Density-matrix bounds for the hydroxymethyl anion (H₂COH⁻) along its umbrella motion at C, (8e, 8o)

The model geometry is Cs, with these bond lengths in Å: C–O 1.48; C–H1, C–H2 1.13; O–H3 0.97. Angles: H1–C–O 106°, H3–O–C 110°. Dihedral: H1–C–O–H3 53°. The three bonds of C make equal angles θ with a plane through it, and are tilted rigidly, at fixed azimuths, to θ = 0°, 10°, 15°, 20°, 25°, 30° and 40°. At each point H is the Coulomb Hamiltonian of 8 electrons in the 8 natural orbitals of a ¹A′ CASSCF/cc-pVDZ solution, with 5 inner orbitals (4 a′, 1 a″) kept full. This finite model is defined by its integrals in double precision, and its lower bounds say nothing about the continuum.

Orbitals at 25° (Cs labels; main atomic weights):
1 (a′): σ(C–O, C–H); C 2p 34%, H1/H2 1s 31%, O 2p 18%
2 (a″): σ(C–H); H1/H2 1s 53%, C 2p 46%
3 (a′): σ(C–O, O–H3); O 2p 46%, C 2p 20%, H1/H2 1s 17%
4 (a′): σ(C–O, O–H3); O 2p 62%, H3 1s 21%
5 (a′): σ*(C–O, C–H); C 2s 28%, C 2p 27%, H1/H2 1s 18%
6 (a′): σ*(O–H3); H3 1s 56%, O 2p 28%
7 (a″): σ*(C–H); C 2p 45%, H1/H2 1s 42%, non-valence 12%
8 (a′): σ*(C–O, C–H); C 2p 48%, H1/H2 1s 28%, non-valence 12%

E(θ) is H's lowest singlet eigenvalue, in millihartree (mEh) from −114.336 hartree. The correlation energy will mean its depth below the restricted Hartree–Fock solution of H that is reached from Φ, the closed-shell determinant of these orbitals with most weight in that state. How do the lower bounds hold up along this path, and do MP2 or coupled cluster fall below them?

Energy bounds are rounded outwards (lower ones down, upper ones up), and MP2, CCSD and CCSD(T) energies towards E. The bounds' gaps, and the percentages that follow, come from the printed numbers.

⟨H⟩ is linear in the one- and two-electron density matrices (the moments), so its minimum under conditions that every state obeys is a lower bound, here certified in interval arithmetic. The minimizing moments are called the optimum. With annihilators a, occupations n = a†a and their total N, ⟨B†B⟩ ≥ 0 for any linear combination B of monomials aa (D), a†a† (Q) or a†a (G). For aaa (T1) or a†aa (T2), the three-electron terms cancel in ⟨B†B + BB†⟩ ≥ 0. The moments are spin-invariant, and obey the sum rules ⟨X(N − 8)⟩ = ⟨XS_z⟩ = 0 for X = 1 or a†a.

Full CI gives the trial state Ψ (¹A′), which is numerically exact, so the gaps below are the lower bounds' own slack.
θ | natural occupations | weight of Φ | correlation energy | E ≤
0° | 1.98 1.98 1.97 1.97 0.03 0.03 0.02 0.02 | 0.95 | 93.7 | −57.757
10° | 1.98 1.98 1.97 1.97 0.03 0.03 0.02 0.02 | 0.95 | 95.5 | −72.450
15° | 1.98 1.98 1.97 1.97 0.03 0.03 0.02 0.02 | 0.95 | 95.5 | −83.219
20° | 1.98 1.98 1.97 1.97 0.03 0.03 0.02 0.02 | 0.95 | 95.3 | −91.747
25° | 1.98 1.98 1.97 1.97 0.03 0.03 0.02 0.02 | 0.95 | 95.1 | −95.052
30° | 1.98 1.97 1.97 1.97 0.03 0.03 0.02 0.02 | 0.95 | 95.5 | −90.500
40° | 1.98 1.97 1.97 1.97 0.03 0.03 0.03 0.02 | 0.95 | 98.4 | −47.537

Lower bounds, with each gap as a share of the correlation energy:
θ | DQ | DQG | DQG+T1 | DQG+T1+T2
0° | −352 (314%) | −65.70 (8.5%) | −59.346 (1.7%) | −57.960 (0.22%)
10° | −398 (341%) | −78.81 (6.7%) | −74.001 (1.6%) | −72.666 (0.23%)
15° | −404 (336%) | −89.35 (6.4%) | −84.735 (1.6%) | −83.433 (0.22%)
20° | −407 (331%) | −97.73 (6.3%) | −93.227 (1.6%) | −91.959 (0.22%)
25° | −407 (328%) | −100.96 (6.2%) | −96.511 (1.5%) | −95.264 (0.22%)
30° | −402 (326%) | −96.40 (6.2%) | −91.963 (1.5%) | −90.715 (0.23%)
40° | −371 (329%) | −53.64 (6.2%) | −49.154 (1.6%) | −47.779 (0.25%)
mean seconds | 0.1 | 0.2 | 0.5 | 4.2

Next is the DQG optimum, uncertified. An eigenvalue is the least value of a condition's mean square over B with coefficients of norm 1 (– if above −10⁻⁵).
θ | DQG gap | largest difference from Ψ's occupations | T1 eigenvalue | T2 eigenvalue | gap closed by T1
0° | 7.943 | 0.0040 | −0.0060 | −0.0085 | 80%
10° | 6.36 | 0.0034 | −0.0044 | −0.0070 | 76%
15° | 6.131 | 0.0034 | −0.0046 | −0.0067 | 75%
20° | 5.983 | 0.0035 | −0.0046 | −0.0065 | 75%
25° | 5.908 | 0.0036 | −0.0045 | −0.0062 | 75%
30° | 5.90 | 0.0038 | −0.0042 | −0.0057 | 75%
40° | 6.103 | 0.0037 | −0.0039 | −0.0058 | 74%

At 0°, where the DQG gap is largest in mEh, Ψ has the leading weights |22220000⟩ 0.953, |22020200⟩ 0.0065, |22202000⟩ 0.0043 (digits are occupations of that point's natural orbitals, in order). The DQG optimum violates T1, for example on orbitals 1 [σ(C–O, C–H)], 2 [σ(C–H)] and 7 [σ*(C–H)]. Take B₁ = a₇↓a₂↑a₁↑ and B₂ = a₇↑a₂↑a₁↓ (braces are anticommutators).
rounded mean of | Ψ | DQG
{B₁†, B₁} = n₁↑n₂↑n₇↓ + (1−n₁↑)(1−n₂↑)(1−n₇↓) = 1 − n₁↑ − n₂↑ − n₇↓ + n₁↑n₂↑ + n₁↑n₇↓ + n₂↑n₇↓ | 0.0015 | 0.0001
{B₂†, B₂} = n₁↓n₂↑n₇↑ + (1−n₁↓)(1−n₂↑)(1−n₇↑) | 0.0025 | −0.0002
{B₁†, B₂} = [n₂↑ + (1−n₂↑)]a†₁↑a†₇↓a₇↑a₁↓ = a†₁↑a†₇↓a₇↑a₁↓ | 0.0011 | 0.0021
The last column's −0.0002 for B₂ is already impossible, and the cross term makes it worse. For B = B₁ − B₂, ⟨B†B + BB†⟩ = 0.0001 − 0.0002 − 2×0.0021 = −0.0043, against 0.0018 in Ψ. Alone, this 2×2 block gives E ≥ −65.57, closing 1.6% of the gap.

That optimum also violates T2, for example on orbitals 1 [σ(C–O, C–H)], 5 [σ*(C–O, C–H)] and 7 [σ*(C–H)]. Take B₁ = a†₇↓a₇↑a₅↑ and B₂ = a†₁↓a₅↑a₁↑.
rounded mean of | Ψ | DQG
{B₁†, B₁} = n₅↑n₇↑(1−n₇↓) + (1−n₅↑)(1−n₇↑)n₇↓ = n₇↓ + n₅↑n₇↑ − n₅↑n₇↓ − n₇↑n₇↓ | 0.0032 | 0.0013
{B₂†, B₂} = n₁↑(1−n₁↓)n₅↑ + (1−n₁↑)n₁↓(1−n₅↑) | 0.0039 | −0.0001
{B₁†, B₂} = −[n₅↑ + (1−n₅↑)]a†₁↓a†₇↑a₇↓a₁↑ = −a†₁↓a†₇↑a₇↓a₁↑ | −0.0011 | −0.0021
The last column's −0.0001 for B₂ is already impossible, and the cross term makes it worse. For B = B₁ + B₂, ⟨B†B + BB†⟩ = 0.0013 − 0.0001 − 2×0.0021 = −0.0030, against 0.0049 in Ψ. Alone, this 2×2 block gives E ≥ −65.62, closing 1.0% of the gap.

At 25°, Ψ has the leading weights |22220000⟩ 0.952, |20220020⟩ 0.0049, |22200200⟩ 0.0049. The DQG optimum violates T2, for example on orbitals 1 [σ(C–O, C–H)], 2 [σ(C–H)], 3 [σ(C–O, O–H3)] and 7 [σ*(C–H)]. Take B₁ = a†₂↓a₇↑a₁↑, B₂ = a†₁↓a₇↑a₂↑ and B₃ = a†₃↓a₇↑a₂↑.
rounded mean of | Ψ | DQG
{B₁†, B₁} = n₁↑(1−n₂↓)n₇↑ + (1−n₁↑)n₂↓(1−n₇↑) = n₂↓ − n₁↑n₂↓ + n₁↑n₇↑ − n₂↓n₇↑ | 0.0121 | 0.0148
{B₂†, B₂} = (1−n₁↓)n₂↑n₇↑ + n₁↓(1−n₂↑)(1−n₇↑) | 0.0026 | 0.0012
{B₃†, B₃} = n₂↑(1−n₃↓)n₇↑ + (1−n₂↑)n₃↓(1−n₇↑) | 0.0029 | 0.0005
{B₁†, B₂} = −[n₇↑ + (1−n₇↑)]a†₁↑a†₁↓a₂↓a₂↑ = −a†₁↑a†₁↓a₂↓a₂↑ | −0.0033 | −0.0037
{B₁†, B₃} = −[n₇↑ + (1−n₇↑)]a†₁↑a†₃↓a₂↓a₂↑ = −a†₁↑a†₃↓a₂↓a₂↑ | 0.0019 | 0.0017
{B₂†, B₃} = −[n₂↑n₇↑ − (1−n₂↑)(1−n₇↑)]a†₃↓a₁↓ = (1 − n₂↑ − n₇↑)a†₃↓a₁↓ | 0.0004 | 0.0008
For B = B₁ + 2B₂ − 2B₃, the last column gives ⟨B†B + BB†⟩ = 0.0148 + 4×0.0012 + 4×0.0005 − 4×0.0037 − 4×0.0017 − 8×0.0008 = −0.0064, against 0.0101 in Ψ. Alone, this 3×3 block gives E ≥ −100.94, closing 0.3% of the gap.

That optimum also violates T1, for example on orbitals 2 [σ(C–H)], 4 [σ(C–O, O–H3)] and 7 [σ*(C–H)]. Take B₁ = a₇↓a₄↑a₂↑ and B₂ = a₇↑a₄↓a₂↑.
rounded mean of | Ψ | DQG
{B₁†, B₁} = n₂↑n₄↑n₇↓ + (1−n₂↑)(1−n₄↑)(1−n₇↓) = 1 − n₂↑ − n₄↑ − n₇↓ + n₂↑n₄↑ + n₂↑n₇↓ + n₄↑n₇↓ | 0.0043 | 0.0022
{B₂†, B₂} = n₂↑n₄↓n₇↑ + (1−n₂↑)(1−n₄↓)(1−n₇↑) | 0.0021 | −0.0001
{B₁†, B₂} = [n₂↑ + (1−n₂↑)]a†₄↑a†₇↓a₇↑a₄↓ = a†₄↑a†₇↓a₇↑a₄↓ | 0.0001 | 0.0015
The last column's −0.0001 for B₂ is already impossible, and the cross term makes it worse. For B = B₁ − 2B₂, ⟨B†B + BB†⟩ = 0.0022 − 4×0.0001 − 4×0.0015 = −0.0042, against 0.0123 in Ψ. Alone, this 2×2 block gains next to nothing.

At 40°, Ψ has the leading weights |22220000⟩ 0.948, |22022000⟩ 0.0069, |22111001⟩ 0.0035. The DQG optimum violates T2, for example on orbitals 2 [σ(O–H3)], 6, 7 [σ*(C–O, O–H3)] and 8 [σ*(C–H, O–H)]. Take B₁ = a†₆↓a₈↑a₂↑, B₂ = a†₆↓a₇↑a₂↑ and B₃ = a†₆↓a₆↑a₂↑.
rounded mean of | Ψ | DQG
{B₁†, B₁} = n₂↑(1−n₆↓)n₈↑ + (1−n₂↑)n₆↓(1−n₈↑) = n₆↓ − n₂↑n₆↓ + n₂↑n₈↑ − n₆↓n₈↑ | 0.0114 | 0.0093
{B₂†, B₂} = n₂↑(1−n₆↓)n₇↑ + (1−n₂↑)n₆↓(1−n₇↑) | 0.0088 | 0.0076
{B₃†, B₃} = n₂↑n₆↑(1−n₆↓) + (1−n₂↑)(1−n₆↑)n₆↓ | 0.0073 | 0.0047
{B₁†, B₂} = [n₂↑(1−n₆↓) − (1−n₂↑)n₆↓]a†₈↑a₇↑ = (n₂↑ − n₆↓)a†₈↑a₇↑ | 0.0040 | 0.0039
{B₁†, B₃} = [n₂↑(1−n₆↓) − (1−n₂↑)n₆↓]a†₈↑a₆↑ = (n₂↑ − n₆↓)a†₈↑a₆↑ | −0.0050 | −0.0049
{B₂†, B₃} = [n₂↑(1−n₆↓) − (1−n₂↑)n₆↓]a†₇↑a₆↑ = (n₂↑ − n₆↓)a†₇↑a₆↑ | 0.0035 | 0.0029
For B = B₁ − B₂ + B₃, the last column gives ⟨B†B + BB†⟩ = 0.0093 + 0.0076 + 0.0047 − 2×0.0039 − 2×0.0049 − 2×0.0029 = −0.0018, against 0.0025 in Ψ. Alone, this 3×3 block, the better of two tried, gives E ≥ −53.60, closing 0.7% of the gap.

MP2, CCSD (iterated from the CISD amplitudes) and CCSD(T) are floating-point values for the same H, on the restricted Hartree–Fock solution that Φ relaxes to.
θ | HOMO–LUMO gap (hartree) | MP2 | CCSD | CCSD(T)
0° | 1.02 | −33.9 | −57.36 | −57.590
10° | 1.02 | −48.8 | −72.08 | −72.284
15° | 1.03 | −59.5 | −82.87 | −83.060
20° | 1.06 | −68.1 | −91.41 | −91.595
25° | 1.07 | −71.5 | −94.72 | −94.904
30° | 1.07 | −66.9 | −90.16 | −90.352
40° | 1.00 | −23.4 | −47.13 | −47.373
All the values shown lie above the upper bounds, and so above E.

One point's lower bound and another's upper bound enclose E(0°) − E(25°), which the trial energies put at 37.295.
conditions | at least | at most | width over that
DQG | −65.70 − (−95.052) = 29.352 | −57.757 − (−100.96) = 43.203 | 37%
DQG+T1 | −59.346 − (−95.052) = 35.706 | −57.757 − (−96.511) = 38.754 | 8.2%
DQG+T1+T2 | −57.960 − (−95.052) = 37.092 | −57.757 − (−95.264) = 37.507 | 1.1%
DQG+T1 proves that 25° is the lowest of these points in this orbital space, whereas DQG cannot rule out 20° or 30°.